Raising a lower bound with T1 and T2 operators, a few at a time: 8 electrons in 6 orbitals of methyl vinyl ether with its O–C3–C4–H9 dihedral at 180°

Methyl vinyl ether (C₃H₆O, SMILES COC=C, with its heavy atoms numbered from the left), with its O–C3–C4–H9 dihedral at 180°. Bond lengths in Å: C3–C4 1.32; C4–H9 1.07. We keep 8 electrons in 6 localized RHF/6-31G orbitals, and freeze the other 24. Filled in the mean field: 1 = sp(O), 2 = σ(C4–H9), 3 = p(O), 4 = π(C3–C4). Empty: 5 = π*(C3–C4), 6 = σ*(C4–H9).

Let a_p and b_p remove an up and a down electron from orbital p, and E_pq = a_p†a_q + b_p†b_q. Then H = Σ h_pq E_pq + ½ Σ (pq|rs) (E_pq E_rs − δ_qr E_ps) is defined by these rounded integrals, with h_pq = h_qp and (pq|rs) = (qp|rs) = (rs|pq). Any others are set to zero. That can drop small repulsion integrals. With that and the rounding, this H is only a model of the active space. Energies are in millihartree.
h11 = −3793, h22 = −2818, h33 = −3476, h44 = −2619, h55 = −2434, h66 = −1920, h12 = 16, h16 = −27, h26 = −245, h34 = −77, h35 = 168, h45 = −17
(11|11) = 893, (11|22) = 174, (11|33) = 700, (11|44) = 253, (11|55) = 291, (11|66) = 179, (22|22) = 688, (22|33) = 182, (22|44) = 381, (22|55) = 384, (22|66) = 644, (33|33) = 741, (33|44) = 270, (33|55) = 314, (33|66) = 185, (44|44) = 455, (44|55) = 461, (44|66) = 378, (55|55) = 493, (55|66) = 382, (66|66) = 651
(13|13) = 87, (15|15) = 7, (24|24) = 20, (25|25) = 23, (26|26) = 158, (34|34) = 6, (35|35) = 33, (45|45) = 137, (46|46) = 13, (56|56) = 17
(11|12) = −6, (11|16) = 11, (11|26) = 26, (11|34) = 5, (11|35) = −103, (11|45) = 48, (22|12) = 5, (22|16) = −2, (22|26) = 2, (22|34) = −20, (22|35) = 38, (22|45) = −108, (33|12) = −4, (33|16) = 8, (33|26) = 26, (33|34) = 10, (33|35) = −103, (33|45) = 60, (44|12) = 2, (44|26) = 76, (44|34) = 2, (44|35) = 37, (44|45) = −3, (55|12) = 2, (55|16) = 2, (55|26) = 83, (55|34) = 6, (55|35) = 33, (55|45) = 16, (66|12) = 5, (66|26) = −11, (66|34) = −19, (66|35) = 36, (66|45) = −106
(13|14) = −3, (13|15) = −23, (13|36) = 2, (16|26) = 2, (16|35) = −2, (23|24) = −4, (23|25) = 4, (23|46) = −3, (23|56) = 3, (24|25) = −21, (24|36) = −3, (24|46) = 14, (24|56) = −15, (25|36) = 3, (25|46) = −15, (25|56) = 17, (26|34) = −5, (26|35) = 10, (26|45) = −36, (34|45) = 27, (35|45) = −7, (36|46) = −2, (36|56) = 3, (46|56) = −14

E₀ is the lowest energy of this finite-basis H for 8 electrons with total spin 0. ⟨H⟩ is linear in the moments γ_pq = ⟨E_pq⟩ and Γ(pq|rs) = ⟨E_pq E_rs⟩ − δ_qr γ_ps, the spin-free one- and two-electron reduced density matrices (RDMs). As H is real, we can take the state to be real, with γ_pq = γ_qp and Γ(pq|rs) = Γ(rs|pq) = Γ(qp|sr). Minimizing ⟨H⟩ over all values of the moments that meet a chosen set of necessary conditions is a semidefinite program, and gives a lower bound (the variational 2-RDM method, or bootstrap).

Our operators are the excitations E_pq, the triplet excitations M_pq = √6 b_p†a_q, the singlet pairs S_pq = b_q a_p + b_p a_q, the triplet pairs T_pq = √6 a_q a_p, the hole pairs S† and T†, and c_p = √2 a_p and c†. The square roots only clear fractions. Averaging a state over all directions of its spin leaves γ and Γ unchanged, so we always do so, for trial states too. Then γ and Γ determine the averages of our operators' products, through ⟨a_p†a_q⟩ = γ_pq/2, ⟨a_p†b_r†b_s a_q⟩ = [2Γ(pq|rs) + Γ(ps|rq)]/6 and ⟨a_p†a_r†a_s a_q⟩ = [Γ(pq|rs) − Γ(ps|rq)]/6, and the same with a and b exchanged.

The N-representability conditions that we impose are:
- Sum rules, two for the number of electrons and one for the total spin: Σ γ_pp = 8, Σ_r Γ(pq|rr) = 7γ_pq and Σ_r Γ(pr|rq) = −2γ_pq.
- The square O†O has ⟨O†O⟩ ≥ 0 for every real combination O of the operators in a chosen basis, so that their moment matrix ⟨A†B⟩ is positive semidefinite. It has a block for each type of operator, and the constant 1 counts as type E. Complete blocks give the P (S, T), Q (S†, T†) and G (E, M) conditions.

For a cubic operator O, the three-body terms cancel in the anticommutator {O†, O} = O†O + OO†, which we take as its square. So ⟨{O†, O}⟩ ≥ 0 is one more condition on the same moments (Erdahl). Cubic operators in the basis get blocks of their own, with entries ⟨{A†, B}⟩. The blocks Ec and Ma hold the products E_pq c_r (spin 1/2) and M_pq a_r (spin 3/2), and if complete they give the T2 condition. Sc and Ta hold S_pq c_r (spin 1/2) and T_pq a_r (spin 3/2), and give T1. Not all are independent, as S_pq c_r + S_qr c_p + S_rp c_q = 0. As in the T2′ condition, block Ec can also take linear operators L′ and L″, through ⟨(O + L′)†(O + L′) + (O + L″)(O + L″)†⟩ ≥ 0. We still write this as ⟨{O†, O}⟩, counting L′ and L″ among O's terms and marking them, as in c1′ and c1″.

This H is small enough to diagonalize, so we do that first. To make a trial state, we take the main kets of the exact lowest state, and optimize and round their amplitudes. This trial state, which we don't normalize, gives an upper bound. In its kets, pq creates the singlet pair a_p†b_q† + a_q†b_p†, and pp creates a_p†b_p†.
ψ = 1000|11 22 33 44⟩ − 199|11 22 33 55⟩ − 87|11 33 44 66⟩ − 26|11 22 34 55⟩ − 21|11 22 44 55⟩ − 20|11 24 33 56⟩ + 18|11 33 55 66⟩ − 12|11 33 44 55⟩ + 8|11 22 33 45⟩ − 5|11 22 33 66⟩ + 5|16 22 33 44⟩ − 4|11 22 35 44⟩ + 4|11 23 44 56⟩ + 4|11 26 33 45⟩ − 3|11 26 35 44⟩ + 3|11 34 55 66⟩ + 2|11 44 55 66⟩ − 2|22 33 44 55⟩ + |12 33 44 66⟩
Its energy is U ≈ −15066.076, and its correlation energy, counted from its first ket, is 45. The orbitals hold 2.00, 1.98, 2.00, 1.92, 0.08 and 0.02 electrons. By the gap we mean U minus the lower bound, and by a gain or loss a rise or fall of the lower bound. We also use E₀ to judge our progress and decide when to stop.

We start with every linear and quadratic operator in the basis. The bound is then −15067.700.

At each step we look for single operators or small groups that would rule out the current minimizer, and shortlist them, mainly by cheap estimates that use ψ. We try each candidate by solving again, and keep the one that raises the bound most per operator. Those that we show or work through are picked afterwards: the winner, and a sample that favours large gains and violations. Choices are made before rounding, and ties or very near ties are broken arbitrarily. Gains, losses and computed bounds follow from the rounded gaps, so a very small gain or loss shows as zero. Moments, matrix entries, weights and other diagnostics are each rounded from unrounded values, so they can disagree in the last digits, or show as zero when small. Numbers are computed in floating point unless they are called proved. Proved bounds are rounded outwards, and the windows between them come from the printed numbers, as do percentages. By the minimizer we mean the optimal moments, taken near their analytic centre if they aren't unique.

The dual solution is a certificate: it writes ⟨H⟩ as the bound plus nonnegative terms, such as weighted squares. A term's slack is its value in ψ, so the slacks add up to the gap and show where the bound, or ψ, falls short. In a tight certificate, an operator's square can therefore have a large weight only if the operator nearly annihilates ψ. A certificate's split into squares isn't unique, so squares that we quote in different places can come from different splits. If a square averages to −v at the minimizer, forcing it up to zero should raise the bound by about kv²/2, where k is its stiffness. A new operator often gains more than that, since it allows other squares too. One extra solve gives the stiffness of every square: 1/k = gᵀ(∇²Φ)⁻¹g, where g is the gradient of that average with respect to the independent moments, and Φ = −μ Σ log det is the interior-point solver's barrier, summed over the blocks and scalar inequalities, at the central path's point with μ = gap/200.

Step 1. The gap is 1.624. We try 13 candidates, and show 6.
Slack in each block or other part of the certificate, leaving out any that rounds to zero: E 0.95, M 0.33, S 0.04, S† 0.17, T† 0.13.
add | lowest eigenvector of the enlarged matrix | eigenvalue −v | eigenvector's square in ψ | k | kv²/2 | gain
E24c6, E42c6, E56c6 | E42c6 − 0.3 E56c6 − 0.08 E24c6 | −0.0083 | 0.0013 | 34000 | 1.2 | 0.929
M22a6, M24a5, M42a5 | 0.9 M22a6 + 0.5 M24a5 + 0.2 M42a5 | −0.0077 | 0.00093 | 55000 | 1.6 | 0.820
M22a6, M42a5 | M22a6 + 0.1 M42a5 | −0.0059 | 0.00088 | 32000 | 0.56 | 0.503
S22c5, S24c6 | S24c6 − 0.2 S22c5 | −0.0074 | 0.0013 | 16000 | 0.44 | 0.645
S25c6 | S25c6 | −0.00061 | 0.0010 | 63000 | 0.012 | 0.022
S56c2, S66c4 | S56c2 − 0.2 S66c4 | −0.0077 | 0.0014 | 9000 | 0.27 | 0.471
We keep S22c5 and S24c6. The new certificate has S22c5 in the square of S24c6 − 0.15 S22c5, with weight 154.

Step 2. The gap is 0.979. We try 29 candidates, and show 10.
Terms with most slack, taking at most one from each block: the square of S24c6 − 0.15 S22c5 with weight 154 has 0.20; the square of E66 + 0.95 E22 − 0.62 E26 − 0.76 + … with weight 121 has 0.16; the square of M22 + 0.82 M44 + 0.21 M26 + 0.21 M34 + … with weight 87 has 0.11.
(a) The minimizer has Γ(44|66) = 0.027 (0.031 in ψ). For A = S24c6, B = S22c5 and C = S66c5,
⟨{A†, A}⟩ = 4 − 2γ22 − 2γ44 − 2γ66 + 2Γ(22|44) + Γ(22|66) + 2Γ(24|42) + Γ(44|66) = 0.0081
⟨{A†, B}⟩ = 2Γ(24|56) = 0.0541, ⟨{B†, B}⟩ = 8 − 8γ22 − 4γ55 + 4Γ(22|22) + 4Γ(22|55) = 0.36
⟨{A†, C}⟩ = −2Γ(25|46) − 2Γ(26|45) = −0.193, ⟨{B†, C}⟩ = 4Γ(26|26) = −0.69, ⟨{C†, C}⟩ = 8 − 4γ55 − 8γ66 + 4Γ(55|66) + 4Γ(66|66) = 7.62
So O = A − 0.12B + 0.01C has ⟨{O†, O}⟩ = −0.0011, against 0.00024 in ψ.
Adding S66c5 would give the enlarged matrix the lowest eigenvalue −0.0013, whose eigenvector's square has stiffness 780000, which suggests a gain of 0.66. It gains 0.191.
(b) The minimizer has γ55 = 0.0840 (0.0818 in ψ) and Γ(24|24) = 0.010 (0.005 in ψ; coefficient 20 in ⟨H⟩, counting every term with this moment). For A = S44c5 and B = S22c5,
⟨{A†, A}⟩ = 8 − 8γ44 − 4γ55 + 4Γ(44|44) + 4Γ(44|55) = 0.0030
⟨{A†, B}⟩ = 4Γ(24|24) = 0.041, ⟨{B†, B}⟩ = 8 − 8γ22 − 4γ55 + 4Γ(22|22) + 4Γ(22|55) = 0.36
So O = A − 0.1B has ⟨{O†, O}⟩ = −0.0016, against 0.0048 in ψ.
Adding S44c5 would give eigenvalue −0.0041 and stiffness 9400, so we expect 0.079. It gains 0.137.
(c) The minimizer has Γ(44|66) = 0.027 (0.031 in ψ) and Γ(24|56) = 0.0271 (0.0245 in ψ; coefficient −30 in ⟨H⟩). For A = S24c6, B = S26c5 and C = S22c5,
⟨{A†, A}⟩ = 4 − 2γ22 − 2γ44 − 2γ66 + 2Γ(22|44) + Γ(22|66) + 2Γ(24|42) + Γ(44|66) = 0.00812
⟨{A†, B}⟩ = γ45 − Γ(22|45) − Γ(24|52) + Γ(46|65) = 0.00078, ⟨{B†, B}⟩ = 4 − 2γ22 − 2γ55 − 2γ66 + Γ(22|55) + 2Γ(22|66) + 2Γ(26|62) + Γ(55|66) = 0.0034
⟨{A†, C}⟩ = 2Γ(24|56) = 0.0541, ⟨{B†, C}⟩ = −4γ26 + 4Γ(22|26) + 2Γ(26|55) = −0.0032, ⟨{C†, C}⟩ = 8 − 8γ22 − 4γ55 + 4Γ(22|22) + 4Γ(22|55) = 0.361
So O = A − 0.3B − 0.15C has ⟨{O†, O}⟩ = −0.00044, against 0.0017 in ψ.
Adding S26c5 would give eigenvalue −0.00041 and stiffness 58000, so we expect 0.005. It gains 0.012.
Gains from other candidates: E25c4 → 0.005; E46c2 → 0.008; M22a6, M24a5 and M42a5 → 0.294; M24a6 and M42a6 → 0.311; S33c5 and S44c5 → 0.230; S46c5 → 0.002; S56c2 → 0.029.
We keep S66c5, which takes three electrons from π*(C3–C4) and σ*(C4–H9).

Step 3. The gap is 0.788. We try 29 candidates, and show 12.
(a) The minimizer has Γ(24|24) = 0.010 (0.005 in ψ; coefficient 20 in ⟨H⟩). For A = M42a6 and B = M24a6,
⟨{A†, A}⟩ = 3γ44 − 2Γ(22|44) + Γ(22|66) − Γ(24|42) − Γ(26|62) − 2Γ(44|66) − Γ(46|64) = −0.0011
⟨{A†, B}⟩ = −3Γ(24|24) = −0.030, ⟨{B†, B}⟩ = 3γ22 − 2Γ(22|44) − 2Γ(22|66) − Γ(24|42) − Γ(26|62) + Γ(44|66) − Γ(46|64) = 0.26
So O = A + 0.1B has ⟨{O†, O}⟩ = −0.0045, against 0.00057 in ψ.
Adding M24a6 and M42a6 would give eigenvalue −0.0045 and stiffness 26000, so we expect 0.26. They gain 0.286, and separately they gain 0.000 and 0.024.
(b) The minimizer has γ55 = 0.0829 (0.0818 in ψ) and Γ(24|24) = 0.010 (0.005 in ψ; coefficient 20 in ⟨H⟩). For A = S44c5, B = S46c2, C = S22c5 and D = S33c5,
⟨{A†, A}⟩ = 8 − 8γ44 − 4γ55 + 4Γ(44|44) + 4Γ(44|55) = 0.0029
⟨{A†, B}⟩ = 2Γ(25|64) = 0.0017, ⟨{B†, B}⟩ = 4 − 2γ22 − 2γ44 − 2γ66 + Γ(22|44) + Γ(22|66) + 2Γ(44|66) + 2Γ(46|64) = 0.000
⟨{A†, C}⟩ = 4Γ(24|24) = 0.040, ⟨{B†, C}⟩ = −2Γ(24|56) − 2Γ(26|54) = −0.014, ⟨{C†, C}⟩ = 8 − 8γ22 − 4γ55 + 4Γ(22|22) + 4Γ(22|55) = 0.36
⟨{A†, D}⟩ = 4Γ(34|34) = 0.033, ⟨{B†, D}⟩ = 0, ⟨{C†, D}⟩ = 4Γ(23|23) = 0.00, ⟨{D†, D}⟩ = 8 − 8γ33 − 4γ55 + 4Γ(33|33) + 4Γ(33|55) = 0.32
So O = A − 0.5B − 0.1C − 0.1D has ⟨{O†, O}⟩ = −0.0080, against 0.0012 in ψ.
Adding S33c5, S44c5 and S46c2 would give eigenvalue −0.0081 and stiffness 7900, so we expect 0.26. They gain 0.313, and separately they gain 0.000, 0.105 and 0.009.
Gains from other candidates: E46c2 → 0.009; M22a4 → 0.003; M22a6, M24a5 and M42a5 → 0.211; M24a6, M42a6 and M44a5 → 0.300; S25c6 → 0.063; S26c5 → 0.017; S33c5 and S44c5 → 0.198; S44c5 → 0.105; S46c2 → 0.009; S46c5 → 0.003.
We keep M24a6 and M42a6.

Step 4. The gap is 0.502. We try 31 candidates, and show 12.
Slack by part: E 0.24, M 0.12, S 0.02, S† 0.04, T† 0.02, Ma 0.03, Sc 0.03.
Terms with most slack: the square of E66 + 0.95 E22 − 0.94 E45 − 0.8 + … with weight 78 has 0.13; the square of M44 + 0.73 M22 − 0.51 M26 − 0.27 M66 + … with weight 56 has 0.09.
(a) The minimizer has Γ(55|66) = 0.0065 (0.0033 in ψ) and Γ(25|64) = 0.0004 (−0.0005 in ψ; coefficient −30 in ⟨H⟩). For A = M65a6 and B = M42a6,
⟨{A†, A}⟩ = 3γ66 − Γ(55|66) − 2Γ(56|65) − 3Γ(66|66) = −0.0007
⟨{A†, B}⟩ = −Γ(24|65) − 2Γ(25|64) = −0.0031, ⟨{B†, B}⟩ = 3γ44 − 2Γ(22|44) + Γ(22|66) − Γ(24|42) − Γ(26|62) − 2Γ(44|66) − Γ(46|64) = 0.002
So O = A + 0.7B has ⟨{O†, O}⟩ = −0.0041, against 0.00040 in ψ.
Adding M65a6 would give eigenvalue −0.0027 and stiffness 20000, so we expect 0.073. It gains 0.069.
(b) The minimizer has Γ(24|24) = 0.0075 (0.0054 in ψ; coefficient 20 in ⟨H⟩). For A = M42a6, B = M44a5 and C = M24a6,
⟨{A†, A}⟩ = 3γ44 − 2Γ(22|44) + Γ(22|66) − Γ(24|42) − Γ(26|62) − 2Γ(44|66) − Γ(46|64) = 0.00191
⟨{A†, B}⟩ = Γ(24|65) − Γ(25|64) = 0.00175, ⟨{B†, B}⟩ = 3γ44 − 3Γ(44|44) − Γ(44|55) − 2Γ(45|54) = 0.0066
⟨{A†, C}⟩ = −3Γ(24|24) = −0.0226, ⟨{B†, C}⟩ = −2Γ(24|56) − Γ(26|54) = −0.0313, ⟨{C†, C}⟩ = 3γ22 − 2Γ(22|44) − 2Γ(22|66) − Γ(24|42) − Γ(26|62) + Γ(44|66) − Γ(46|64) = 0.266
So O = A + 0.3B + 0.12C has ⟨{O†, O}⟩ = −0.00029, against 0.00066 in ψ.
Adding M44a5 would give eigenvalue −0.00025 and stiffness 73000, so we expect 0.002. It gains 0.014.
(c) The minimizer has Γ(44|66) = 0.0285 (0.0311 in ψ). For A = S26c4 and B = S24c6,
⟨{A†, A}⟩ = 4 − 2γ22 − 2γ44 − 2γ66 + Γ(22|44) + 2Γ(22|66) + 2Γ(26|62) + Γ(44|66) = 0.0047
⟨{A†, B}⟩ = −2 + γ22 + γ44 + γ66 − Γ(22|44) − Γ(22|66) − Γ(24|42) − Γ(26|62) + Γ(46|64) = −0.0071, ⟨{B†, B}⟩ = 4 − 2γ22 − 2γ44 − 2γ66 + 2Γ(22|44) + Γ(22|66) + 2Γ(24|42) + Γ(44|66) = 0.0079
So O = A + 0.8B has ⟨{O†, O}⟩ = −0.0016, against 0.00045 in ψ.
Adding S26c4 would give eigenvalue −0.0010 and stiffness 280000, so we expect 0.14. It gains 0.159.
Gains from other candidates: E46c2 → 0.004; E46c2 and E56c6 → 0.025; M52a6 → 0.103; M62a3 → 0.011; S25c6 → 0.009; S46c2 → 0.159; S46c2, S56c2 and S66c4 → 0.184; S46c5 → 0.014; S56c2 → 0.029.
We keep S26c4, which takes three electrons from σ(C4–H9), π(C3–C4) and σ*(C4–H9). Since S26c4 takes an electron from the nearly empty σ*(C4–H9), and its adjoint puts an electron into the nearly full σ(C4–H9), both nearly annihilate ψ, and its square averages to only 0.0035 there. The new certificate has S26c4 in the square of S24c6 + 0.46 S26c4 − 0.08 S22c5 + …, with weight 255, and its cross terms with S26c4 supply −36 of the coefficient −72 of Γ(26|54) in ⟨H⟩.

Step 5. The gap is 0.343. We try 30 candidates, and show 10.
Terms with most slack: the square of E45 + 0.74 E26 − 0.55 E66 − 0.53 E22 + … with weight 143 has 0.11; the square of S24c6 + 0.46 S26c4 − 0.08 S22c5 + … with weight 255 has 0.028; the square of M42a6 + 0.07 M24a6 with weight 165 has 0.026.
(a) The minimizer has Γ(24|65) = 0.0023 (0.0014 in ψ; coefficient −30 in ⟨H⟩). For A = S24c6, B = S44c5, C = S22c5 and D = S66c5,
⟨{A†, A}⟩ = 4 − 2γ22 − 2γ44 − 2γ66 + 2Γ(22|44) + Γ(22|66) + 2Γ(24|42) + Γ(44|66) = 0.007954
⟨{A†, B}⟩ = 2Γ(24|65) = 0.00461, ⟨{B†, B}⟩ = 8 − 8γ44 − 4γ55 + 4Γ(44|44) + 4Γ(44|55) = 0.0058
⟨{A†, C}⟩ = 2Γ(24|56) = 0.05044, ⟨{B†, C}⟩ = 4Γ(24|24) = 0.0267, ⟨{C†, C}⟩ = 8 − 8γ22 − 4γ55 + 4Γ(22|22) + 4Γ(22|55) = 0.3734
⟨{A†, D}⟩ = −2Γ(25|46) − 2Γ(26|45) = −0.1747, ⟨{B†, D}⟩ = 4Γ(46|46) = −0.055, ⟨{C†, D}⟩ = 4Γ(26|26) = −0.691, ⟨{D†, D}⟩ = 8 − 4γ55 − 8γ66 + 4Γ(55|66) + 4Γ(66|66) = 7.61
So O = A − 0.2B − 0.1C + 0.013D has ⟨{O†, O}⟩ = −0.00012, against 0.00034 in ψ.
Adding S44c5 would give eigenvalue −0.00020 and stiffness 18000, so we expect less than 0.001. It gains 0.002.
(b) The minimizer has Γ(44|66) = 0.0317 (0.0311 in ψ) and Γ(24|24) = 0.0067 (0.0054 in ψ; coefficient 20 in ⟨H⟩). For A = M42a6, B = M34a5 and C = M24a6,
⟨{A†, A}⟩ = 3γ44 − 2Γ(22|44) + Γ(22|66) − Γ(24|42) − Γ(26|62) − 2Γ(44|66) − Γ(46|64) = 0.001455
⟨{A†, B}⟩ = 0, ⟨{B†, B}⟩ = 3γ33 − 2Γ(33|44) − 2Γ(33|55) − Γ(34|43) − Γ(35|53) + Γ(44|55) − Γ(45|54) = 0.0048
⟨{A†, C}⟩ = −3Γ(24|24) = −0.01999, ⟨{B†, C}⟩ = −2Γ(23|56) − Γ(26|53) = 0.0076, ⟨{C†, C}⟩ = 3γ22 − 2Γ(22|44) − 2Γ(22|66) − Γ(24|42) − Γ(26|62) + Γ(44|66) − Γ(46|64) = 0.275
So O = A − 0.1B + 0.08C has ⟨{O†, O}⟩ = −0.000057, against 0.00019 in ψ.
Adding M34a5 would give eigenvalue −0.000066 and stiffness 8900000, so we expect 0.019. It gains 0.011.
Gains from other candidates: M22a4, M52a6 and M64a6 → 0.062; M52a6 → 0.041; M52a6 and M64a6 → 0.060; M62a3 → 0.007; S14c2 → 0.020; S25c6 → 0.009; S56c1 → 0.017; S56c2 → 0.015.
We keep M52a6, which takes two electrons from σ(C4–H9) and σ*(C4–H9) and puts one into π*(C3–C4). Since M52a6 takes an electron from the nearly empty σ*(C4–H9), and its adjoint puts an electron into the nearly full σ(C4–H9), both nearly annihilate ψ, and its square averages to only 0.0011 there. The new certificate has M52a6 in the square of M42a6 + 0.21 M52a6 + 0.06 M24a6, with weight 185, and its cross terms with M52a6 supply −155 of the coefficient −216 of Γ(22|45) in ⟨H⟩.

Step 6. The gap is 0.302. We try 30 candidates, and show 9.
Slack by part: E 0.143, M 0.036, S 0.016, S† 0.036, T† 0.013, Ma 0.027, Sc 0.031.
(a) The minimizer has Γ(24|65) = 0.0021 (0.0014 in ψ; coefficient −30 in ⟨H⟩) and Γ(55|66) = 0.00364 (0.00334 in ψ). For A = M52a6 and B = M64a6,
⟨{A†, A}⟩ = 3γ55 − 2Γ(22|55) + Γ(22|66) − Γ(25|52) − Γ(26|62) − 2Γ(55|66) − Γ(56|65) = 0.0009
⟨{A†, B}⟩ = −2Γ(24|65) − Γ(25|64) = −0.0039, ⟨{B†, B}⟩ = 3γ66 − Γ(44|66) − 2Γ(46|64) − 3Γ(66|66) = 0.0080
So O = A + 0.4B has ⟨{O†, O}⟩ = −0.00094, against 0.00039 in ψ.
Adding M64a6 would give eigenvalue −0.0010 and stiffness 33000, so we expect 0.017. It gains 0.019.
(b) The minimizer has Γ(24|65) = 0.0021 (0.0014 in ψ; coefficient −30 in ⟨H⟩). For A = M55a6 and B = M24a5,
⟨{A†, A}⟩ = 3γ55 − 3Γ(55|55) − Γ(55|66) − 2Γ(56|65) = 0.00041
⟨{A†, B}⟩ = Γ(24|65) + 2Γ(25|64) = 0.00145, ⟨{B†, B}⟩ = 3γ22 − 2Γ(22|44) − 2Γ(22|55) − Γ(24|42) − Γ(25|52) + Γ(44|55) − Γ(45|54) = 0.0019
So O = A − 0.6B has ⟨{O†, O}⟩ = −0.00065, against 0.00075 in ψ.
Adding M24a5 and M55a6 would give eigenvalue −0.00049 and stiffness 22000, so we expect 0.003. They gain 0.005, though neither helps alone.
(c) The minimizer has Γ(44|66) = 0.0320 (0.0311 in ψ). For A = M42a6, B = M32a6 and C = M24a6,
⟨{A†, A}⟩ = 3γ44 − 2Γ(22|44) + Γ(22|66) − Γ(24|42) − Γ(26|62) − 2Γ(44|66) − Γ(46|64) = 0.00111
⟨{A†, B}⟩ = 3γ34 − 2Γ(22|34) − Γ(23|42) − 2Γ(34|66) − Γ(36|64) = 0.00080, ⟨{B†, B}⟩ = 3γ33 − 2Γ(22|33) + Γ(22|66) − Γ(23|32) − Γ(26|62) − 2Γ(33|66) − Γ(36|63) = 0.0028
⟨{A†, C}⟩ = −3Γ(24|24) = −0.0171, ⟨{B†, C}⟩ = −3Γ(23|24) = 0.0033, ⟨{C†, C}⟩ = 3γ22 − 2Γ(22|44) − 2Γ(22|66) − Γ(24|42) − Γ(26|62) + Γ(44|66) − Γ(46|64) = 0.275
So O = A − 0.3B + 0.07C has ⟨{O†, O}⟩ = −0.00030, against 0.000072 in ψ.
Adding M32a6 would give eigenvalue −0.00033 and stiffness 250000, so we expect 0.014. It gains 0.033.
Gains from other candidates: M34a5 → 0.010; M54a5 → 0.009; M62a3 → 0.005; M65a6 → 0.015; S14c2 → 0.023; S16c5 → 0.013.
We keep M32a6, which takes two electrons from σ(C4–H9) and σ*(C4–H9) and puts one into p(O).

Step 7. The gap is 0.269. We try 31 candidates, and show 10.
add | eigenvector | −v | in ψ | k | kv²/2 | gain
M22a5 | 0.7 M42a6 + 0.6 M22a5 − 0.4 M52a6 − 0.2 M32a6 + … | −0.0010 | 0.00061 | 18000 | 0.009 | 0.010
M24a5, M55a6 | 0.8 M55a6 − 0.5 M24a5 | −0.00037 | 0.00056 | 18000 | 0.001 | 0.002
M64a6 | 0.8 M52a6 + 0.4 M42a6 + 0.4 M64a6 + 0.03 M24a6 + … | −0.0010 | 0.00037 | 25000 | 0.013 | 0.013
M65a6 | 0.7 M65a6 + 0.5 M42a6 − 0.4 M52a6 − 0.2 M32a6 + … | −0.0012 | 0.00038 | 19000 | 0.014 | 0.014
S14c2 | 0.9 S24c6 + 0.5 S26c4 − 0.06 S22c5 + 0.005 S14c2 + … | −0.000093 | 0.000057 | 4000000 | 0.017 | 0.023
S23c6 | 0.9 S24c6 − 0.3 S23c6 + 0.1 S26c4 − 0.1 S22c5 + … | −0.00014 | 0.00022 | 220000 | 0.002 | 0.012
S24c1 | S24c6 + 0.2 S26c4 − 0.09 S22c5 − 0.006 S24c1 + … | −0.00013 | 0.000062 | 1200000 | 0.010 | 0.024
S35c4 | 0.8 S24c6 + 0.6 S26c4 + 0.09 S35c4 − 0.05 S22c5 + … | −0.000021 | 0.00011 | 8600000 | 0.002 | 0.004
S36c2 | 0.8 S24c6 + 0.6 S26c4 + 0.2 S36c2 − 0.05 S22c5 + … | −0.00012 | 0.000091 | 1200000 | 0.009 | 0.019
S56c1 | S24c6 + 0.2 S26c4 − 0.1 S56c1 − 0.09 S22c5 + … | −0.00010 | 0.000064 | 1800000 | 0.009 | 0.020
We keep S24c1, which takes three electrons from sp(O), σ(C4–H9) and π(C3–C4).

Step 8. The gap is 0.245. We try 31 candidates, and show 6.
Terms with most slack: the square of E26 + 0.11 E55 − 0.1 E66 − 0.1 E22 + … with weight 481 has 0.07; the square of S33† − 0.92 S35† − 0.58 S44† − 0.56 S26† + … with weight 20 has 0.020; the square of S24c6 + 0.47 S26c4 − 0.07 S22c5 + … with weight 280 has 0.015.
add | eigenvector | −v | in ψ | k | kv²/2 | gain
M22a4 | 0.6 M22a4 + 0.6 M42a6 + 0.5 M52a6 − 0.06 M32a6 + … | −0.0010 | 0.00031 | 16000 | 0.008 | 0.008
M22a5 | 0.7 M42a6 + 0.6 M22a5 − 0.4 M52a6 − 0.2 M32a6 + … | −0.0011 | 0.00061 | 18000 | 0.011 | 0.011
M54a5 | 0.8 M52a6 + 0.4 M42a6 − 0.4 M54a5 + … | −0.00035 | 0.00031 | 15000 | 0.001 | 0.008
M64a6 | 0.8 M52a6 + 0.4 M42a6 + 0.4 M64a6 + 0.03 M24a6 + … | −0.0010 | 0.00038 | 25000 | 0.013 | 0.013
M65a6 | 0.8 M65a6 − 0.5 M52a6 + 0.4 M42a6 − 0.2 M32a6 + … | −0.0012 | 0.00040 | 19000 | 0.014 | 0.016
S36c2 | 0.8 S24c6 + 0.6 S26c4 + 0.2 S36c2 − 0.04 S22c5 + … | −0.00012 | 0.000065 | 1200000 | 0.009 | 0.018
We keep S36c2, which takes three electrons from σ(C4–H9), p(O) and σ*(C4–H9).

Step 9. The gap is 0.227. We try 29 candidates, and show 8.
add | eigenvector | −v | in ψ | k | kv²/2 | gain
M22a4 | 0.6 M22a4 + 0.5 M42a6 + 0.5 M52a6 − 0.08 M32a6 + … | −0.0012 | 0.00030 | 18000 | 0.013 | 0.012
M22a5 | 0.7 M42a6 + 0.6 M22a5 − 0.3 M52a6 − 0.2 M32a6 + … | −0.0011 | 0.00061 | 18000 | 0.011 | 0.013
M22a5, M64a6, M65a6 | 0.6 M52a6 − 0.5 M65a6 − 0.4 M22a5 − 0.4 M42a6 + … | −0.0019 | 0.00054 | 15000 | 0.027 | 0.026
M64a6 | 0.8 M52a6 + 0.5 M42a6 + 0.4 M64a6 − 0.04 M32a6 + … | −0.0010 | 0.00037 | 29000 | 0.015 | 0.017
M65a6 | 0.7 M65a6 + 0.6 M42a6 − 0.4 M52a6 − 0.2 M32a6 + … | −0.0013 | 0.00029 | 18000 | 0.015 | 0.014
S26c3 | 0.9 S24c6 + 0.3 S26c3 + 0.2 S36c2 − 0.1 S22c5 + … | −0.00011 | 0.00015 | 240000 | 0.001 | 0.007
S26c5 | 0.9 S24c6 + 0.3 S26c4 − 0.2 S26c5 − 0.08 S22c5 + … | −0.00013 | 0.00019 | 72000 | 0.001 | 0.002
S34c5, S44c5 | 0.6 S44c5 + 0.6 S26c4 − 0.4 S34c5 − 0.3 S24c6 + … | −0.0013 | 0.00029 | 14000 | 0.012 | 0.013
We keep M64a6, which takes two electrons from π(C3–C4) and σ*(C4–H9) and puts one into σ*(C4–H9). The new certificate has M64a6 in the square of M42a6 + 0.52 M52a6 + 0.14 M64a6 − 0.14 M32a6 + …, with weight 48, and its cross terms with M64a6 supply −14 of the coefficient −30 of Γ(24|65) in ⟨H⟩.

Step 10. The gap is 0.210. We try 31 candidates, and show 9.
Slack by part: E 0.126, M 0.017, S 0.012, S† 0.023, T† 0.010, Ma 0.008, Sc 0.014.
add | eigenvector | −v | in ψ | k | kv²/2 | gain
M22a5 | 0.7 M52a6 − 0.5 M22a5 + 0.3 M64a6 − 0.2 M42a6 + … | −0.00080 | 0.00056 | 18000 | 0.006 | 0.006
M25a6 | 0.9 M52a6 + 0.3 M42a6 + 0.2 M64a6 − 0.006 M25a6 + … | −0.000086 | 0.00018 | 85000 | <0.001 | 0.003
M43a4 | 0.9 M42a6 − 0.3 M52a6 − 0.2 M32a6 + 0.09 M43a4 + … | −0.000044 | 0.00010 | 140000 | <0.001 | 0.000
M44a5 | M42a6 − 0.2 M32a6 + 0.09 M44a5 + 0.07 M24a6 + … | −0.000037 | 0.000045 | 200000 | <0.001 | 0.001
M62a3 | M42a6 − 0.2 M32a6 − 0.07 M64a6 + 0.003 M62a3 + … | −0.000040 | 0.000062 | 1100000 | 0.001 | 0.003
M62a5 | 0.6 M42a6 − 0.6 M52a6 − 0.5 M64a6 + 0.05 M62a5 + … | −0.00018 | 0.00022 | 26000 | <0.001 | 0.003
M65a6 | 0.6 M65a6 − 0.6 M52a6 + 0.4 M42a6 − 0.2 M64a6 + … | −0.0011 | 0.00026 | 12000 | 0.007 | 0.008
S23c6 | S24c6 − 0.3 S23c6 − 0.1 S22c5 + … | −0.000090 | 0.00015 | 280000 | 0.001 | 0.005
S26c3 | 0.9 S24c6 + 0.2 S26c3 + 0.2 S36c2 − 0.1 S22c5 + … | −0.000085 | 0.00013 | 340000 | 0.001 | 0.005
We keep M65a6, which takes two electrons from π*(C3–C4) and σ*(C4–H9) and puts one into σ*(C4–H9). The new certificate has M65a6 in the square of M42a6 − 0.9 M52a6 + 0.59 M65a6 − 0.37 M64a6 + …, with weight 6.0, and its cross terms with M65a6 supply −14 of the coefficient −30 of Γ(25|64) in ⟨H⟩.

Step 11. The gap is 0.202. We try 48 candidates, and show 5.
Gains from some candidates: M22a4 and M22a5 → 0.006; M25a6 → 0.004; M54a5 → 0.005; S25c6 → 0.001; S26c3 → 0.004.
A larger group can help where its members can't. So when progress is slow, we may also add many of a block's operators at once, and repeatedly drop those that the certificate needs least. Of the groups along the way that are small enough for one step (never over 14) and keep over 15% of the gain that the pruning starts with, we take the one that gains most per operator. Blocks that are hardly violated or lack fewer than four operators are left out. A dash means that the operators added gain too little to be worth pruning, or that pruning left no such group. In blocks Ec, Ma and Sc the pruning starts from only 64 of the missing operators.
block | lowest eigenvalue if complete | missing operators | gain from all | group left by pruning | its gain | per operator
Ec | −0.0019 | 228 | 0.168 | – | – | –
Ma | −0.0016 | 84 | 0.124 | M22a5, M23a6, M32a4, M42a3, M42a4, M52a4, M54a5, M54a6, M62a4 | 0.043 | 0.0048
Sc | −0.0017 | 84 | 0.088 | S22c1, S22c6, S26c3, S35c2, S44c2, S44c6, S45c2, S45c6, S55c2, S66c2 | 0.023 | 0.0023
We keep M54a5, which takes two electrons from π(C3–C4) and π*(C3–C4) and puts one into π*(C3–C4).

Step 12. The gap is 0.197. We try 49 candidates, and show 10.
add | eigenvector | −v | in ψ | k | kv²/2 | gain
M22a5 | 0.6 M52a6 − 0.5 M22a5 + 0.4 M64a6 + 0.3 M54a5 + … | −0.00025 | 0.00052 | 53000 | 0.002 | 0.002
S23c6 | S24c6 − 0.2 S23c6 + 0.2 S26c4 − 0.1 S22c5 + … | −0.000049 | 0.000080 | 700000 | 0.001 | 0.004
M22a5, M23a6, M62a4 | 0.8 M22a5 − 0.4 M52a6 − 0.3 M42a6 − 0.2 M64a6 + … | −0.00089 | 0.00016 | 23000 | 0.009 | 0.013
M23a6 | 0.9 M42a6 + 0.4 M52a6 − 0.2 M65a6 − 0.03 M23a6 + … | −0.000053 | 0.00011 | 1400000 | 0.002 | 0.004
M62a3 | 0.8 M42a6 + 0.4 M52a6 − 0.3 M65a6 + 0.003 M62a3 + … | −0.000049 | 0.00012 | 1300000 | 0.002 | 0.003
M62a5 | 0.8 M65a6 − 0.5 M52a6 − 0.4 M54a5 − 0.08 M62a5 + … | −0.00037 | 0.00079 | 14000 | 0.001 | 0.001
S12c4 | 0.9 S24c6 + 0.5 S26c4 + 0.1 S36c2 − 0.003 S12c4 + … | −0.000017 | 0.000021 | 19000000 | 0.003 | 0.004
S14c2 | 0.9 S24c6 + 0.5 S26c4 + 0.1 S36c2 + 0.003 S14c2 + … | −0.000017 | 0.000021 | 19000000 | 0.003 | 0.004
S25c6, S66c4 | 0.7 S25c6 + 0.5 S24c6 − 0.4 S26c4 − 0.09 S22c5 + … | −0.00065 | 0.00017 | 7000 | 0.001 | 0.002
S56c2 | 0.9 S24c6 + 0.4 S26c4 + 0.1 S36c2 + 0.04 S56c2 + … | −0.000010 | 0.000056 | 12000000 | 0.001 | 0.001
We keep S23c6, which takes three electrons from σ(C4–H9), p(O) and σ*(C4–H9).

Step 13. The gap is 0.193. We try 48 candidates, and show 9.
add | eigenvector | −v | in ψ | k | kv²/2 | gain
M22a3, M22a4 | 0.8 M22a4 − 0.3 M65a6 + 0.3 M52a6 − 0.2 M22a3 + … | −0.00037 | 0.00019 | 39000 | 0.003 | 0.005
M22a5, M23a6, M62a4 | 0.7 M22a5 − 0.5 M52a6 − 0.3 M64a6 − 0.2 M42a6 + … | −0.00064 | 0.00016 | 31000 | 0.006 | 0.010
S12c4 | 0.8 S24c6 + 0.6 S26c4 + 0.1 S36c2 − 0.003 S12c4 + … | −0.000020 | 0.000018 | 13000000 | 0.003 | 0.005
S14c2 | 0.8 S24c6 + 0.6 S26c4 + 0.1 S36c2 + 0.003 S14c2 + … | −0.000020 | 0.000018 | 13000000 | 0.003 | 0.005
S22c4 | 0.9 S24c6 + 0.4 S26c4 + 0.09 S36c2 − 0.07 S22c5 + … | −0.0000025 | 0.000036 | 98000000 | <0.001 | 0.001
S22c4, S56c2 | 0.9 S24c6 + 0.4 S26c4 + 0.08 S36c2 + 0.07 S56c2 + … | −0.000024 | 0.000057 | 4500000 | 0.001 | 0.004
S25c6, S26c5 | 0.7 S25c6 + 0.6 S24c6 − 0.3 S26c5 − 0.3 S26c4 + … | −0.00065 | 0.00013 | 5800 | 0.001 | 0.002
S25c6, S66c4 | 0.7 S25c6 + 0.5 S24c6 − 0.4 S26c4 − 0.1 S23c6 + … | −0.00058 | 0.00014 | 8200 | 0.001 | 0.002
S46c1 | 0.9 S24c6 + 0.4 S26c4 + 0.1 S36c2 − 0.013 S46c1 + … | −0.0000049 | 0.000037 | 57000000 | 0.001 | 0.002
We keep S12c4, which takes three electrons from sp(O), σ(C4–H9) and π(C3–C4).

Step 14. The gap is 0.188. We try 49 candidates, and show 7.
Gains from some candidates: M22a3, M22a4 and M22a5 → 0.005; M22a4 and M62a5 → 0.002; M22a5, M23a6 and M62a4 → 0.010; M25a6 → 0.002; S25c6 and S26c5 → 0.002; S25c6 and S66c4 → 0.002; S44c3, S55c3 and S55c4 → 0.003.
We again add many operators at once and prune them. In blocks Ec, Ma and Sc the pruning starts from only 64 of the missing operators.
block | lowest eigenvalue if complete | missing operators | gain from all | group left by pruning | its gain | per operator
Ec | −0.0018 | 228 | 0.154 | E22c4, E22c5, E24c2, E25c2, E26c5, E35c5, E43c4, E44c3, E44c4, E45c4, E52c6, E56c2, c3′, c4′ | 0.013 | 0.0009
Ma | −0.0015 | 83 | 0.110 | M32a4, M42a3, M42a4, M52a4, M54a6 | 0.022 | 0.0044
Sc | −0.0017 | 82 | 0.074 | S22c3, S22c6, S33c4, S35c2, S44c2, S44c6, S45c2, S45c6, S46c1, S55c2, S55c3, S55c4, S66c2, S66c3 | 0.016 | 0.0011
We keep M32a4, M42a3, M42a4, M52a4 and M54a6.

Step 15. The gap is 0.166. We try 30 candidates, and show 10.
Terms with most slack: the square of E26 − 0.11 E45 + 0.1 E55 + 0.09 E62 + … with weight 478 has 0.058.
(a) The minimizer has Γ(26|55) = −0.0014 (0.0005 in ψ; coefficient 166 in ⟨H⟩) and Γ(56|65) = 0.00152 (0.00123 in ψ; coefficient 17 in ⟨H⟩). For A = M55a6, B = M52a5 and C = M54a6,
⟨{A†, A}⟩ = 3γ55 − 3Γ(55|55) − Γ(55|66) − 2Γ(56|65) = 0.00049
⟨{A†, B}⟩ = 2Γ(25|56) + Γ(26|55) = 0.00088, ⟨{B†, B}⟩ = 3γ55 − Γ(22|55) − 2Γ(25|52) − 3Γ(55|55) = 0.0077
⟨{A†, C}⟩ = −3Γ(45|55) + Γ(45|66) − Γ(46|65) = 0.0127, ⟨{B†, C}⟩ = Γ(24|56) − Γ(26|54) = 0.0410, ⟨{C†, C}⟩ = 3γ55 − 2Γ(44|55) + Γ(44|66) − Γ(45|54) − Γ(46|64) − 2Γ(55|66) − Γ(56|65) = 0.276
So O = A + 0.5B − 0.1C has ⟨{O†, O}⟩ = −0.00059, against 0.00042 in ψ.
Adding M52a5 and M55a6 would give eigenvalue −0.00057 and stiffness 55000, so we expect 0.009. They gain 0.012, and separately they gain 0.000 and 0.011.
(b) The minimizer has Γ(25|52) = −0.0810 (−0.0804 in ψ; coefficient 23 in ⟨H⟩) and γ66 = 0.01740 (0.01718 in ψ). For A = S25c6 and B = S26c5,
⟨{A†, A}⟩ = 4 − 2γ22 − 2γ55 − 2γ66 + 2Γ(22|55) + Γ(22|66) + 2Γ(25|52) + Γ(55|66) = 0.00054
⟨{A†, B}⟩ = −2 + γ22 + γ55 + γ66 − Γ(22|55) − Γ(22|66) − Γ(25|52) − Γ(26|62) + Γ(56|65) = 0.00181, ⟨{B†, B}⟩ = 4 − 2γ22 − 2γ55 − 2γ66 + Γ(22|55) + 2Γ(22|66) + 2Γ(26|62) + Γ(55|66) = 0.0036
So O = A − 0.5B has ⟨{O†, O}⟩ = −0.00037, against 0.000076 in ψ.
Adding S25c6 and S26c5 would give eigenvalue −0.00053 and stiffness 10000, so we expect 0.001. They gain 0.002, and separately they gain 0.000 and 0.000.
(c) The minimizer has Γ(56|65) = 0.00152 (0.00123 in ψ; coefficient 17 in ⟨H⟩). For A = M55a6, B = M54a6 and C = M52a4,
⟨{A†, A}⟩ = 3γ55 − 3Γ(55|55) − Γ(55|66) − 2Γ(56|65) = 0.00049
⟨{A†, B}⟩ = −3Γ(45|55) + Γ(45|66) − Γ(46|65) = 0.0127, ⟨{B†, B}⟩ = 3γ55 − 2Γ(44|55) + Γ(44|66) − Γ(45|54) − Γ(46|64) − 2Γ(55|66) − Γ(56|65) = 0.28
⟨{A†, C}⟩ = Γ(25|46) − Γ(26|45) = −0.028, ⟨{B†, C}⟩ = Γ(24|46) + Γ(25|56) − Γ(26|44) + 2Γ(26|55) = −0.01, ⟨{C†, C}⟩ = 3γ55 + Γ(22|44) − 2Γ(22|55) − Γ(24|42) − Γ(25|52) − 2Γ(44|55) − Γ(45|54) = 5.70
So O = A − 0.05B + 0.005C has ⟨{O†, O}⟩ = −0.00021, against 0.00037 in ψ.
Adding M55a6 would give eigenvalue −0.00028 and stiffness 100000, so we expect 0.004. It gains 0.011.
Gains from other candidates: M22a6 → 0.001; M22a6, M55a6 and M62a6 → 0.017; M23a6 → 0.004; M25a6 → 0.000; M44a6 → 0.001; M62a6 → 0.001; S25c6 → 0.000.
We keep M55a6, which takes two electrons from π*(C3–C4) and σ*(C4–H9) and puts one into π*(C3–C4). The new certificate has M55a6 in the square of M42a4 − 0.38 M55a6 − 0.2 M32a4 + 0.05 M54a6 + …, with weight 117, and its cross terms with M55a6 supply 12 of the coefficient 32 of Γ(45|55) in ⟨H⟩.

Step 16. The gap is 0.155. We try 49 candidates, and show 9.
For A = M22a5, B = M23a6, C = M24a6 and D = M62a4,
⟨{A†, A}⟩ = 3γ22 − 3Γ(22|22) − Γ(22|55) − 2Γ(25|52) = 0.00706
⟨{A†, B}⟩ = Γ(23|56) − Γ(26|53) = −0.00830, ⟨{B†, B}⟩ = 3γ22 − 2Γ(22|33) − 2Γ(22|66) − Γ(23|32) − Γ(26|62) + Γ(33|66) − Γ(36|63) = 0.053
⟨{A†, C}⟩ = Γ(24|56) − Γ(26|54) = 0.04076, ⟨{B†, C}⟩ = −2Γ(22|34) − Γ(23|42) + Γ(34|66) − Γ(36|64) = −0.0323, ⟨{C†, C}⟩ = 3γ22 − 2Γ(22|44) − 2Γ(22|66) − Γ(24|42) − Γ(26|62) + Γ(44|66) − Γ(46|64) = 0.276
⟨{A†, D}⟩ = −Γ(25|46) − 2Γ(26|45) = −0.1414, ⟨{B†, D}⟩ = 0, ⟨{C†, D}⟩ = 3Γ(26|26) = −0.518, ⟨{D†, D}⟩ = 3γ66 + Γ(22|44) − 2Γ(22|66) − Γ(24|42) − Γ(26|62) − 2Γ(44|66) − Γ(46|64) = 5.71
So O = A + 0.1B − 0.1C + 0.015D has ⟨{O†, O}⟩ = −0.00022, against 0.000091 in ψ.
Adding M22a5, M23a6 and M62a4 would give eigenvalue −0.00073 and stiffness 24000, so we expect 0.006. They gain 0.014, and separately they gain 0.001, 0.005 and 0.000.
Gains from other candidates: M15a6 → 0.000; M23a6 → 0.005; M25a6, M53a5 and M62a5 → 0.006; M25a6 and M62a5 → 0.002; M45a6, M52a5 and M53a6 → 0.006; M62a3 → 0.004; M63a5 and M64a5 → 0.002; S44c3, S55c3 and S55c4 → 0.005.
We keep M22a5, M23a6 and M62a4.

In tables, O combines the new operators, and perhaps some already in the basis, so that its square has a negative average at the minimizer.

Steps 17 and 18, showing only what we keep:
step | gap | add | O | ⟨{O†, O}⟩ | in ψ | gain
17 | 0.141 | M22a6, M42a5, M62a6 | M55a6 − 0.7 M22a6 − 0.4 M62a6 − 0.1 M54a6 − 0.05 M42a5 | −0.00075 | 0.00040 | 0.019
18 | 0.122 | M25a6 | M22a5 + 0.6 M52a6 + 0.1 M23a6 − 0.1 M24a6 + 0.015 M62a4 − 0.01 M25a6 | −0.00014 | 0.00020 | 0.004

With 28 operators added, the bound is −15066.194 and the gap is 0.118. We stop here, because little is left to gain in this way.

To judge what completing one block would gain, we can add up kv²/2 over the negative eigenvectors that it would have at the last minimizer:
block | lowest eigenvalue | Σ kv²/2 | gain
Ec | −0.0011 | 0.075 | 0.084
Ma | −0.00034 | 0.011 | 0.040
Sc | −0.00053 | 0.011 | 0.025
Ta | 0 | 0 | 0.000
Completing every cubic block would leave a gap of 0.034.

Call an orbital full if it holds over 1.5 electrons in ψ, empty if under 0.5, and otherwise half-full. This is what the bound loses when a whole class of operators is taken out of the basis, leaving aside the constant and any linear operators:
block | takes electrons from | puts them into | operators | loss
Ma | empty, full | full | 7 | 0.400
Ma | empty, empty | full | 1 | 0.004
Ma | full, full | full | 3 | 0.046
Ma | full, full | empty | 2 | 0.041
Ma | empty, full | empty | 5 | 0.129
Ma | empty, empty | empty | 2 | 0.024
Sc | full, full, full | – | 2 | 0.019
Sc | empty, full, full | – | 5 | 0.102
Sc | empty, empty, empty | – | 1 | 0.085

A cheaper search takes the candidate with the highest score per operator at each step, without trying the others. Let −v be the lowest eigenvalue that the candidate's block would have at the minimizer, and s the average in ψ of that eigenvector's square. To offset the factors √6, we divide the violations in blocks Ma and Ta by 1.5 before comparing them. From the same start, each score picks up to 13 operators, and stops sooner if it finds no candidate that fits. These are its picks, and the gap after each:
By the violation v: S22c5 and S24c6 → 0.979; S44c5 → 0.842; S46c2 → 0.775; S34c5 → 0.554; S66c5 → 0.429; S56c2 and S66c4 → 0.399; S22c4 → 0.371; S22c6 and S44c6 → 0.343; S25c6 → 0.326; S33c5 → 0.297.
By the relative violation v/(v + s): M22a6 and M42a5 → 1.121; M24a5 → 0.804; M23a5 → 0.774; M65a6 → 0.762; M42a6 → 0.758; M52a6 → 0.741; M64a6 → 0.703; M24a6 → 0.681; M62a5 → 0.550; M52a4 → 0.442; M25a6 → 0.384; M51a2 → 0.348.
By their product v²/(v + s): S22c5 and S24c6 → 0.979; S33c5 and S44c5 → 0.749; S46c2 → 0.621; S66c5 → 0.475; S34c5 → 0.396; S22c4, S56c2 and S66c4 → 0.354; S22c6 and S44c6 → 0.322; S25c6 → 0.297.
By the estimate kv²/2, capped at gap × v/(v + s): M22a6, M24a5 and M42a5 → 0.804; S22c6 → 0.703; S44c6 → 0.497; M52a4 → 0.372; S22c1 → 0.332; M52a6, M64a6 and M65a6 → 0.309; S66c2 → 0.290; M32a5 → 0.269; M42a6 → 0.259.
The search above left 0.197 after 13 operators.

The sum-of-squares certificate for the conditions that we chose, rounded to rational numbers and verified in exact arithmetic, proves E₀ ≥ −15066.195. These are some of its main squares:
weight | operator | slack
359 | E26 − 0.14 E45 + 0.12 E55 − 0.2 + … | 0.043
178 | S22† + 0.09 S66† + 0.09 S44† + 0.05 S16† + … | 0.005
137 | S44† + 0.2 S55† + 0.15 S35† + 0.08 S26† + … | 0.005
164 | S24c6 − 0.1 S22c5 − 0.1 S23c6 + 0.1 S26c4 + … | 0.007
103 | M42a4 − 0.18 M32a4 − 0.15 M42a3 − 0.13 M62a6 + … | 0.003
65 | M22a5 − 0.12 M64a6 − 0.11 M24a6 − 0.1 M52a6 + … | 0.005
To see why S22† and S66† go together, note that S22†|11 33 44 66⟩ = S66†|11 22 33 44⟩. These kets have amplitudes −87 and 1000 in ψ, so they cancel in S22† + 0.087 S66†. Its square averages to 0.00056 in ψ, against 0.031 for S22† alone.
Note that S44†|11 22 33 55⟩ = S55†|11 22 33 44⟩. These kets have amplitudes −199 and 1000 in ψ, so they cancel in S44† + 0.2 S55†. Its square averages to 0.0001 in ψ, against 0.15 for S44† alone.

With the trial state, we have proved −15066.195 ≤ E₀ ≤ −15066.075, a window of 0.120, or 0.27% of ψ's correlation energy. Our earlier diagonalization gave E₀ ≈ −15066.105, so the lower bound is off by 0.090 and the upper by 0.030.